Bounds on the charge dispersion of a superconducting island with Josephson energy −25 cos φ − 3 cos 3φ

A superconducting island has H = 4(n − g)² + V in units of its charging energy e²/2C, with V = −25 cos φ − 3 cos 3φ. The phase φ has period 2π, and n = −i d/dφ counts Cooper pairs, with no cut-off. The offset charge is g. V has a local minimum of −28.0 at φ = 0; a local maximum of 28.0 at φ = π. Bound the charge dispersion, Δ, which is the ground energy at g = ½ minus that at g = 0.

Bounds, including derived ones, are rounded outwards (lower ones down, upper ones up). Percentages and the relative width of Δ's interval come from the printed numbers, and keep two significant digits.

Gauging g away makes ψ periodic at g = 0 and antiperiodic at g = ½. Let E₀ be the lowest periodic level, and E₊ and E₋ the lowest even and odd antiperiodic ones, so that Δ = min(E₊, E₋) − E₀. In z = cos φ, V = −12z³ − 16z. Each of these states has the sign of a known function G, so μₜ = ∫zᵗ Gψ dφ are moments of a positive measure (Handy and Bessis). Write (H − E)Gh = GR, with primes for d/dz. Then ∫GRψ = 0 for h = zᵗ is their recursion, and their Hankel minors are nonnegative.
For E₀, with G = 1 and μ₀ = 1:
  R = (4z² − 4)h″ + 4zh′ + (−12z³ − 16z − E)h
  −12μₜ₊₃ − 16μₜ₊₁ + [4t² − E]μₜ − 4t(t − 1)μₜ₋₂ = 0
  μ₃ = (−E − 16μ₁)/12
  μ₄ = (4μ₁ − Eμ₁ − 16μ₂)/12
  μ₅ = (−24 + 4E + 64μ₁ + 48μ₂ − 3Eμ₂)/36
  μ₂μ₄ − μ₃² = (−E² − 32Eμ₁ − 256μ₁² + 48μ₁μ₂ − 12Eμ₁μ₂ − 192μ₂²)/144 ≥ 0
For E₊, with G = cos(φ/2) and μ₀ = 1:
  R = (4z² − 4)h″ + (8z − 4)h′ + (−12z³ − 16z + 1 − E)h
  −12μₜ₊₃ − 16μₜ₊₁ + [(2t + 1)² − E]μₜ − 4tμₜ₋₁ − 4t(t − 1)μₜ₋₂ = 0
  μ₃ = (1 − E − 16μ₁)/12
  μ₄ = (−4 + 9μ₁ − Eμ₁ − 16μ₂)/12
  μ₅ = (−28 + 4E + 40μ₁ + 75μ₂ − 3Eμ₂)/36
  μ₂μ₄ − μ₃² = (−1 + 2E − E² + 32μ₁ − 32Eμ₁ − 48μ₂ − 256μ₁² + 108μ₁μ₂ − 12Eμ₁μ₂ − 192μ₂²)/144 ≥ 0
For E₋, with G = sin(φ/2) and μ₀ = 1:
  R = (4z² − 4)h″ + (8z + 4)h′ + (−12z³ − 16z + 1 − E)h
  −12μₜ₊₃ − 16μₜ₊₁ + [(2t + 1)² − E]μₜ + 4tμₜ₋₁ − 4t(t − 1)μₜ₋₂ = 0
  μ₃ = (1 − E − 16μ₁)/12
  μ₄ = (4 + 9μ₁ − Eμ₁ − 16μ₂)/12
  μ₅ = (−28 + 4E + 88μ₁ + 75μ₂ − 3Eμ₂)/36
  μ₂μ₄ − μ₃² = (−1 + 2E − E² + 32μ₁ − 32Eμ₁ + 48μ₂ − 256μ₁² + 108μ₁μ₂ − 12Eμ₁μ₂ − 192μ₂²)/144 ≥ 0

An h with R > 0 contradicts this, and so excludes E. For G = 1 and E = −17,
  h = −z³ − 0.7z + 0.1
  h′ = −3z² − 0.7
  h″ = −6z
  R = 12z⁶ + 24.4z⁴ − 54.2z³ + 11.2z² + 7.7z + 1.7
R is positive for −1 < z < 1, with minimum 0.31 at z ≈ 0.842. Here h changes sign at z ≈ 0.139. Kept only where h < 0, so that hR < 0, the test function is a trial state of energy below E, so E₀ < −17.
For G = cos(φ/2) and E = −20.5,
  h = z³ + 2z² + 1.28
  h′ = 3z² + 4z
  h″ = 6z + 4
  R = −12z⁶ − 24z⁵ − 16z⁴ + 22.14z³ + 79z² − 60.48z + 11.52
R is positive for −1 < z < 1. As h > 0 too, the local energy E + R/h exceeds E, and E₊ > −20.5 (Barta).
The table has the best bounds found as more moments are used, each with an exactly checked h. Diagonalization guides the search for E.

moments up to | E₀ | E₊ | E₋ | Δ | seconds
z⁴ | [−26.1, 0.2] | [−25.3, −8.4] | [−21.4, 10.6] | ≤ 17.7 | 0.1
z⁶ | [−20.5, −17.4] | [−20.1, −18.1] | [−7.7, −1.5] | ≤ 2.4 | 0.1
z⁸ | [−19.20, −18.95] | [−19.15, −19.01] | [−4.23, −3.68] | ≤ 0.19 | 0.1
z¹⁰ | [−19.081, −19.068] | [−19.0775, −19.0717] | [−3.915, −3.887] | ≤ 0.0093 | 0.2
z¹² | [−19.07460, −19.07416] | [−19.07440, −19.07421] | [−3.8995, −3.89852] | ≤ 0.00039 | 0.2
z¹⁶ | [−19.07437624, −19.07437600] | [−19.074296396, −19.074296313] | [−3.89894215, −3.89894167] | [0.000079604, 0.000079927] | 0.3
z²⁰ | [−19.0743761243, −19.0743761240] | [−19.0742963525, −19.0742963518] | [−3.8989418926, −3.8989418923] | [0.0000797715, 0.0000797725] | 0.3

The last interval for Δ has a width of 1.3×10⁻⁵ times its midpoint. At g = ½ the ground state is even about φ = 0 in this gauge, and the first excitation energy lies in [15.1753544592, 15.1753544602].

The same method gives Δ as the capacitance is scaled, with V and the unit of energy kept. The factors 2 and 3 were not tried, as diagonalization gives too small a Δ there. The semiclassical estimate is 2ω exp(−S)/√(eπ), where ω is a well's harmonic quantum and S the action under the barrier at ω/2 above the minimum.

factor | Δ | ω | S | estimate | against the nearer bound
0.5 | [0.007199688, 0.007199721] | 28.84 | 7.161 | 0.0153 | 110% above
1 | [0.0000797715, 0.0000797725] | 20.40 | 11.533 | 1.37×10⁻⁴ | 72% above